Combining N-representability conditions on a budget: 7 electrons in 7 orbitals of CH₂=CHCH₂···H···F with H1 1.13 Å from C2 and 1.63 Å from F

The reacting complex CH₂=CHCH₂···H···F, with H1 1.13 Å from C2 and 1.63 Å from F, in a straight line. Bond lengths in Å: C2–C3 1.49; C3–C4 1.32. We keep 7 electrons in 7 localized ROHF/6-31G* orbitals of the doublet, and freeze the other 26. Filled in the mean field: 1 = σ(H1–C2), 2 = σ(C2–C3), 3 = π(C3–C4). Half filled: 4 = p(F). Empty: 5 = π*(C3–C4), 6 = σ*(H1–C2), 7 = σ*(C2–C3).

H = Σ h_pq E_pq + ½ Σ (pq|rs)(E_pq E_rs − δ_qr E_ps), where E_pq = a_p†a_q + b_p†b_q, and a and b annihilate up and down electrons. Our bounds are for this finite model, defined by these rounded integrals, with h_pq = h_qp, (pq|rs) = (qp|rs) = (rs|pq) and all others zero. Repulsion integrals under 15 were replaced by their mean field. All energies are in millihartree.
h11 = −2819, h22 = −3128, h33 = −2112, h44 = −2014, h55 = −1890, h66 = −1984, h77 = −2159, h12 = −138, h13 = −72, h14 = −81, h15 = 4, h16 = 128, h17 = −58, h23 = −1, h24 = −19, h26 = 53, h27 = −38, h34 = −18, h35 = −307, h36 = 42, h45 = −5, h46 = 101, h47 = −2, h56 = 56, h67 = −1
(11|11) = 658, (11|22) = 395, (11|33) = 215, (11|44) = 306, (11|55) = 229, (11|66) = 624, (11|77) = 404, (22|22) = 715, (22|33) = 365, (22|44) = 185, (22|55) = 402, (22|66) = 412, (22|77) = 645, (33|33) = 455, (33|44) = 138, (33|55) = 465, (33|66) = 219, (33|77) = 365, (44|44) = 904, (44|55) = 141, (44|66) = 317, (44|77) = 185, (55|55) = 503, (55|66) = 232, (55|77) = 405, (66|66) = 638, (66|77) = 423, (77|77) = 636
(12|12) = 16, (14|14) = 31, (16|16) = 153, (17|17) = 18, (23|23) = 16, (25|25) = 21, (26|26) = 18, (27|27) = 151, (35|35) = 134, (46|46) = 21, (57|57) = 21, (67|67) = 21
(11|12) = 22, (11|14) = 60, (11|15) = −37, (11|16) = 22, (11|26) = −26, (11|27) = 84, (11|35) = 43, (11|36) = −21, (11|46) = −25, (22|12) = 15, (22|13) = 19, (22|14) = 45, (22|16) = −87, (22|17) = 29, (22|35) = 110, (22|46) = −36, (33|14) = 16, (33|15) = 17, (33|16) = −23, (33|27) = −74, (33|34) = −15, (44|14) = −100, (44|16) = 46, (44|24) = 19, (44|27) = 17, (44|34) = 33, (44|35) = 18, (44|46) = 90, (55|14) = 18, (55|15) = 18, (55|16) = −27, (55|17) = 15, (55|27) = −89, (55|34) = −15, (55|46) = −15, (66|12) = 15, (66|14) = 50, (66|15) = −34, (66|16) = 25, (66|26) = −19, (66|27) = 95, (66|35) = 43, (66|36) = −22, (66|46) = −25, (77|13) = 16, (77|14) = 47, (77|16) = −93, (77|17) = 21, (77|35) = 108, (77|46) = −38, (77|56) = 17
(12|26) = −15, (14|16) = −20, (14|27) = 15, (14|46) = −20, (15|27) = −16, (16|27) = −37, (16|46) = 24, (17|67) = −16, (23|25) = 18, (23|57) = −17, (25|57) = −20, (26|67) = 17, (27|35) = −38, (37|57) = 15

What is the best lower bound on the energy E of the lowest doublet that we can find, if the conditions that we add to P, Q and G may cost 5000 in all? The variational 2-RDM (two-electron reduced density matrix) lower bound, or bootstrap, is a semidefinite program. Its unknowns are the one- and two-body moments (expectation values), and it minimizes ⟨H⟩ under conditions that the true state meets. The moments that it finds, the minimizer, need not be those of any state. They can be taken real, and averaged over spin rotations. For an open shell, averaging over rotations makes the program smaller but the bound weaker. We start with the sum rules ⟨N⟩ = 7, ⟨E_pq N⟩ = 7⟨E_pq⟩ and ⟨S²⟩ = ¾, and with ⟨O†O⟩ ≥ 0 for every O that removes two electrons (the P condition), adds two (Q) or moves one (G).

For orbital 1, say, α1 = a1†a1, β1 = b1†b1, α1′ = 1 − α1, n1 = E11, m1 = 2 − n1, S1 is its spin, and s1 and d1 project on single and double occupation. A configuration lists the number of electrons in each orbital. The upper bound comes from a truncated configuration-interaction (CI) trial state, here multireference CISD (up to two electrons moved from 2221000 or 2201200), at −11298.634. Its main configurations, with their weights rounded down, are 2221000 94.8%, 2201200 3.2%, 0221020 0.71%, 2021002 0.53%, 2111101 0.14%, 1221010 0.12%. We build several such states with the help of full CI, which is affordable here, and pick one with a small error. Full CI also guides the search, by showing how much is left to gain. Numbers are computed in floating point unless they are called proved. Proved bounds are rounded outwards. Unproved energies and gains can be off by 1 in their last digit, as we round them so that they add up. Working uses the printed numbers, an expectation value given without working uses the unrounded moments, and a 0 may be a small number rounded.

P, Q and G give −11305.091, which leaves a gap of 6.457. We show a few of the moments, rounded, in units of 10⁻⁴. We mostly pick ones that differ a lot from the trial state's, or that a test below depends on.
moment | meaning | trial state | minimizer
d6 | σ*(H1–C2) doubly occupied | 78 | 106
m1n6 | holes in σ(H1–C2) times electrons in σ*(H1–C2) | 333 | 425
S4·S5 | spin correlation of p(F) and π*(C3–C4) | 0 | 75
S4·S6 | spin correlation of p(F) and σ*(H1–C2) | −7 | −103
S4·S7 | spin correlation of p(F) and σ*(C2–C3) | 0 | 37
E64 | an electron from p(F) to σ*(H1–C2) | −58 | −166
E53² | a pair from π(C3–C4) to π*(C3–C4) | −3593 | −3773
Against the trial state, the minimizer changes the terms of H that move no electrons by +12.63. Among the others, it saves most on moving an electron from p(F) to σ*(H1–C2) (−2.65), then a pair from π(C3–C4) to π*(C3–C4) (−2.41), then a pair from σ(H1–C2) to σ*(H1–C2) (−2.41).

Erdahl's T1 condition is ⟨O†O + OO†⟩ ≥ 0 for any sum O of products of three annihilators. The three-body terms cancel. T2 is like T1, but for products of a creator followed by two annihilators. The negative eigenvalues of the whole T1 matrix, over spin orbitals, add up to −2570 in those units, with most weight on products of the orbitals 146 (12%), 345 (9%), 136 (8%) and 156 (8%). Those of T2 add up to −10792, led by 6†46 (3%), 4†16 (3%), 5†36 (3%) and 5†35 (2%).

To find the numbered tests, we scan thousands of simple inequalities at the minimizer, and pick a few that it breaks, favouring short ones with a large estimated gain.

(1) The spin of p(F) can couple to σ*(H1–C2) only while that holds one electron, and S4·S6 is −¾ in a singlet and ¼ in a triplet. So S4·S6 ≥ −¾ s6.
⟨¾ s6 + S4·S6⟩ = ¾(11) + (−103) ≈ −95, which is impossible. The trial state gives 13.1.

(2) Let T = S4 + S6, the spin of p(F) and σ*(H1–C2), and R = S − T. They must couple to spin ½, so T·S = ½(S² + T² − R²) is 0 if T² = 0, and otherwise has these ranges: T² = ¾, −¼ to ¾; T² = 2, −½ to 1. So T² − T·S ≥ 0.
⟨T·R⟩ = ⟨S1·S4 + S2·S4 + S3·S4 + S4·S5 + S4·S7 + S1·S6 + S2·S6 + S3·S6 + S5·S6 + S6·S7⟩ = −50 + 14 + 24 + 75 + 37 + 0 + 1 + 3 + (−5) + (−1) = 98
With T·S = T² + T·R, ⟨T² − T·S⟩ = ⟨−T·R⟩ = −98, which is impossible. The trial state gives 10.7.

(3) The spin of σ*(H1–C2) can't pair fully with π(C3–C4) and p(F) at once. They have spin j ≤ 1, and its product with a spin ½ is at least −(j + 1)/2. So S6·(S3 + S4) ≥ −s6.
⟨s6 + S3·S6 + S4·S6⟩ = 11 + 3 + (−103) = −89, which is impossible. The trial state gives 19.7. Mixing in 89/108.7 ≈ 82% of the trial state would repair it, so alone it can close at most that much of the gap.

(4) X = α4 + α6 − α1′ takes integer values, so X(X − 1) ≥ 0.
⟨½X(X − 1)⟩ = ⟨α1′ − α1′α4 − α1′α6 + α4α6⟩ = 118 − 80 − 106 + 18 = −50, which is impossible. The trial state gives 2.

Braces limit O to some orbitals. Three sets in braces give the orbitals for each of O's three factors. Doublet or quartet limits O to that spin.
A condition's cost is its number of Lagrange multipliers: one for an equation or inequality, and r(r + 1)/2 for each spin block with r rows, which makes 3724 for P, Q and G. Its least eigenvalue is that of its matrix at the current minimizer, in the moments' units, with a row for each distinct product of operators. Its gain is the rise in the bound when we add it and solve again.
These are the candidates, each tried on its own. Some come from the tests. The others are of types drawn at random, with any orbitals picked from many choices for a large estimated gain, at this minimizer or at the one with another candidate added.
condition | cost | least eigenvalue | gain
(a) (1) alone | 1 | – | 0.484
(b) (3) alone | 1 | – | 0.357
(c) quartet T1 | 630 | −58 | 1.451
(d) T1 on {1,3,4,6,7} | 875 | −56 | 2.039
(e) quartet T2 on {1,2,3,5,7} | 1275 | −31 | 1.087
(f) quartet T2 on {1,2,3,5,6}†{1,4,5,6}{3,4,5,6} | 1275 | −79 | 1.582
(g) doublet T1 on {4,6}{1,3,6,7}{1,2,3,5,6,7} | 1711 | −94 | 2.235
(h) T1 on {1,2,3,5,6,7} | 2695 | −36 | 2.087

Do the gains add? We try some pairs.
conditions | cost | sum of their gains | gain together
(a) and (b) | 2 | 0.841 | 0.484
(a) and (d) | 876 | 2.523 | 2.039
(a) and (h) | 2696 | 2.571 | 2.587
(b) and (c) | 631 | 1.808 | 1.456
(b) and (d) | 876 | 2.396 | 2.039
(b) and (f) | 1276 | 1.939 | 1.582
(b) and (g) | 1712 | 2.592 | 2.235
(b) and (h) | 2696 | 2.444 | 2.509
(c) and (d) | 1505 | 3.490 | 2.559
(c) and (e) | 1905 | 2.538 | 2.470
(c) and (g) | 2341 | 3.686 | 2.841
(d) and (g) | 2586 | 4.274 | 2.614
Of these pairs, (d) and (g) overlap most, by 1.660. (b) and (h) help each other most, by 0.065.

These are all the combinations that fit the budget and leave no room for another candidate.
conditions | cost | sum of their gains | gain together
(a), (b), (c), (d), (e) and (f) | 4057 | 7.000 | 3.713
(a), (b), (c), (d), (e) and (g) | 4493 | 7.653 | 3.772
(a), (b), (c), (d), (f) and (g) | 4493 | 8.148 | 3.069
(a), (b), (c), (d) and (h) | 4202 | 6.418 | 3.969
(a), (b), (c), (e), (f) and (g) | 4893 | 7.196 | 3.683
(a), (b), (c), (e) and (h) | 4602 | 5.466 | 3.367
(a), (b), (c), (f) and (h) | 4602 | 5.961 | 3.638
(a), (b), (d), (e) and (h) | 4847 | 6.054 | 3.919
(a), (b), (d), (f) and (h) | 4847 | 6.549 | 4.002
(a), (b), (g) and (h) | 4408 | 5.163 | 3.816
We keep (a), (b), (d), (f) and (h). Adding up the separate gains would have chosen (a), (b), (c), (d), (f) and (g), and lost 0.933.

The gap is now 2.455. What is still wrong with the minimizer?
moment | meaning | trial state | minimizer
m3n5 | holes in π(C3–C4) times electrons in π*(C3–C4) | 1362 | 1430
n5n6 | electrons in π*(C3–C4) times electrons in σ*(H1–C2) | 14 | 135
S2·S4 | spin correlation of σ(C2–C3) and p(F) | 0 | −46
E53² | a pair from π(C3–C4) to π*(C3–C4) | −3593 | −3668
E43m3 | an electron from π(C3–C4) to p(F), times holes in π(C3–C4) | 14 | −7
Against the trial state, the minimizer changes the terms of H that move no electrons by +5.85. Among the others, it saves most on moving a pair from π(C3–C4) to π*(C3–C4) (−1.01), then a pair from σ(H1–C2) to σ*(H1–C2) (−0.97), then a pair from σ(C2–C3) to σ*(C2–C3) (−0.78).

The negative eigenvalues of T1 add up to −585, led by 247 (21%), 345 (19%), 146 (10%) and 257 (4%). Those of T2 add up to −2305, led by 2†24 (7%), 4†35 (6%), 3†34 (5%) and 4†27 (5%).

(5) This tests the amplitude for moving an electron from π(C3–C4) to p(F) with the T1 operators u = a3b3a5 and v = a3b4a5, writing (u,v) for ⟨u†v + vu†⟩.
(u,u) = ⟨α3β3α5 + α3′β3′α5′⟩ = ⟨α5 + α3′β3′ − α3′α5 − β3′α5⟩ = 368 + 353 − 361 − 354 = 6
(v,v) = ⟨α3β4α5 + α3′β4′α5′⟩ = ⟨α3′ − α3′β4 − α3′α5 + β4α5⟩ = 365 − 180 − 361 + 173 = −3, which is already impossible
(u,v) = ⟨−b4†b3α3′ + b4†b3α5⟩ = −(−4) + 12 = 16
For O = u − v, (O,O) = 6 + (−3) − 2(16) = −29, which is impossible. The trial state gives 5.4.

(6) W = 2 S2·S7 + S2·S4 vanishes unless σ(C2–C3) has an unpaired electron. If only orbital 7 has one too, W ≥ −3/2, and if only 4 has, W ≥ −¾. If both have, W is ¾ in the quartet and −¾ ± ½√3 in the doublets. So, rounding down, W ≥ −(13/8) s2.
⟨(13/8) s2 + 2 S2·S7 + S2·S4⟩ = (13/8)(39) + 2(−25) + (−46) ≈ −33, which is impossible. The trial state gives 6.7.

T2′ extends T2 by letting each of its two squares add its own single annihilators, on any of the same orbitals, to O.
Leaving out each addition in turn would lose 0.000, 0.000, 0.548, 0.161 and 1.490. So (1), for one, could now be dropped. For comparison, P, Q and G would leave 1.786 with all of T1 at a cost of 6958, or 0.418 with all of T2′ at a cost of 74781.

For the member of the multiplet with Sz = S, which S₊ annihilates, instead of the average over rotations, P, Q and G alone would cost 10675 and leave an energy gap of 3.665.

For the conditions that we kept, the Lagrange multipliers write H as a constant plus terms with nonnegative expectation values (a sum-of-squares certificate, too long to print). Rounding them and the trial state, checking in exact arithmetic and rounding the result outwards proves −11301.090 ≤ E ≤ −11298.634.
Evaluating the certificate in the trial state shows where the remaining gap is, rounded so as to add up: 0.102 in P, 0.089 in Q, 1.052 in G, 0.356 in T1 on {1,3,4,6,7}, 0.263 in quartet T2 on {1,2,3,5,6}†{1,4,5,6}{3,4,5,6} and 0.593 in T1 on {1,2,3,5,6,7}. The other conditions have under 0.001 each. Full CI gives −11298.947, so 0.313 of the gap is the trial state's own error.